Bound states of a tree with five attractive vertices and four leads

The wires are CD, IJ of length 1; DF, IL, LM of length 2; AB, BC, BE, FG, FH, FI, JK of length 3. Half-infinite leads start at H, I, L and M. A continuous ψ has the energy ∫ψ′² + Σαψ(vertex)², with α = −1 at F; α = −1/2 at D, E, J and M; α = 0 at A, I and K; α = 1 at B, C and H; α = 2 at G and L. Count the levels λ = −κ² below the continuum, and bound them.

Bounds on λ and κ are rounded outwards (lower ones down, upper ones up), and for the supersolution κ coth κℓ is rounded down and κ/sinh κℓ up. Percentages and factors come from the printed bounds, and are rounded up.

For given vertex values, named after the vertices, the least energy is approached with ψ linear on the wires and nearly constant on the leads:

A²/3 + 2B² + 7C²/3 + D² − E²/6 + F²/2 + 7G²/3 + 4H²/3 + 11I²/6 + 5J²/6 + K²/3 + 3L² − 2AB/3 − 2BC/3 − 2BE/3 − 2CD − DF − 2FG/3 − 2FH/3 − 2FI/3 − 2IJ − IL − 2JK/3 − LM
= (1/3)(A − B)² − (1/6)(E + 2B)² + (7/3)(B − C/7)² + (16/7)(C − 7D/16)² + (9/16)(D − 8F/9)² + (7/3)(G − F/7)² + (4/3)(H − F/4)² − (19/252)(F + 84I/19)² + (1/3)(K − J)² + (1/2)(J − 2I)² + (149/114)(I − 57L/149)² + (837/298)(L − 149M/837)² − (149/1674)M².

With three negative squares, there are exactly three negative levels.

Cutting every wire at its midpoint lowers all levels, and forcing ψ = 0 at a vertex's neighbours raises the lowest. Either way, each attractive vertex is left at the centre of a star, whose κ solves one equation.

vertex | cut star | pinned star
D | κ[tanh(κ/2) + tanh(κ)] = 1/2, κ ≤ 0.602 | unbound: Σ1/ℓ = 3/2 ≥ 1/2
E | κ[tanh(3κ/2)] = 1/2, κ ≤ 0.661 | κ[coth(3κ)] = 1/2, κ ≥ 0.429
F | κ[tanh(κ) + 3 tanh(3κ/2)] = 1, κ ≤ 0.455 | unbound: Σ1/ℓ = 3/2 ≥ 1
J | κ[tanh(κ/2) + tanh(3κ/2)] = 1/2, κ ≤ 0.538 | unbound: Σ1/ℓ = 4/3 ≥ 1/2
M | κ[1 + tanh(κ)] = 1/2, κ ≤ 0.37 | unbound: Σ1/ℓ = 1/2 ≥ 1/2

So −0.437 ≤ λ₁ ≤ −0.184.

For given vertex values, the least energy plus κ²∫ψ² is a quadratic form. Its matrix Q has the diagonal α + κ×(leads) + Σκ coth κℓ and the off-diagonals −κ/sinh κℓ. At κ = 0.47, (κ coth κℓ, κ/sinh κℓ) is (1.072, 0.965) for ℓ = 1; (0.639, 0.434) for ℓ = 2; (0.529, 0.245) for ℓ = 3. Rounded down and applied to (3, 6, 2, 3, 51, 2, 1, 1, 2, 2, 1, 1, 1), Q gives

A: 0.529×3 − 0.245×6 = 0.117
B: 2.587×6 − 0.245×(3 + 2 + 51) = 1.802
C: 2.601×2 − 0.245×6 − 0.965×3 = 0.837
D: 1.211×3 − 0.965×2 − 0.434×2 = 0.835
E: 0.029×51 − 0.245×6 = 0.009
F: 1.226×2 − 0.434×3 − 0.245×(1 + 1 + 2) = 0.17
G: 2.529×1 − 0.245×2 = 2.039
H: 1.999×1 − 0.245×2 = 1.509
I: 2.710×2 − 0.245×2 − 0.965×2 − 0.434×1 = 2.566
J: 1.101×2 − 0.965×2 − 0.245×1 = 0.027
K: 0.529×1 − 0.245×2 = 0.039
L: 3.748×1 − 0.434×(2 + 1) = 2.446
M: 0.609×1 − 0.434×1 = 0.175

Such a positive vector with no negative row (a supersolution) makes Q positive semidefinite, so λ₁ ≥ −0.2209. In general Q has one negative pivot for each level below −κ². Take the pivots from A to M.

At κ = 0.464 they are 0.525, 2.46, 2.57, 0.845, 0.00021, 0.880, 2.46, 1.92, 2.62, 0.741, 0.444, 3.62, 0.548, and at 0.463 the negative one is E's −0.00062, so −0.21530 ≤ λ₁ ≤ −0.21436.
At κ = 0.217 they are 0.379, 1.88, 2.34, 0.627, −0.174, 0.295, 2.05, 1.22, 1.64, 0.296, 0.053, 1.06, 0.027, and at 0.216 the negative ones are E's −0.17 and M's −0.049, so −0.04709 ≤ λ₂ ≤ −0.04665.
At κ = 0.0784 they are 0.339, 1.70, 2.28, 0.568, −0.228, 0.089, 1.11, −1.19, 5.04, 0.643, 0.170, 3.01, 3.1×10⁻⁵, and at 0.0783 the negative ones are E's −0.23, H's −1.2 and M's −9.0×10⁻⁵, so −0.006147 ≤ λ₃ ≤ −0.006130.

Against those upper bounds, κ² of the deepest cut stars overstates the binding energies by at most a factor of 2.1, a factor of 7.8 and a factor of 48, and the supersolution, with κ set just above the numerical ground state's, overstates the first by at most 3.1%.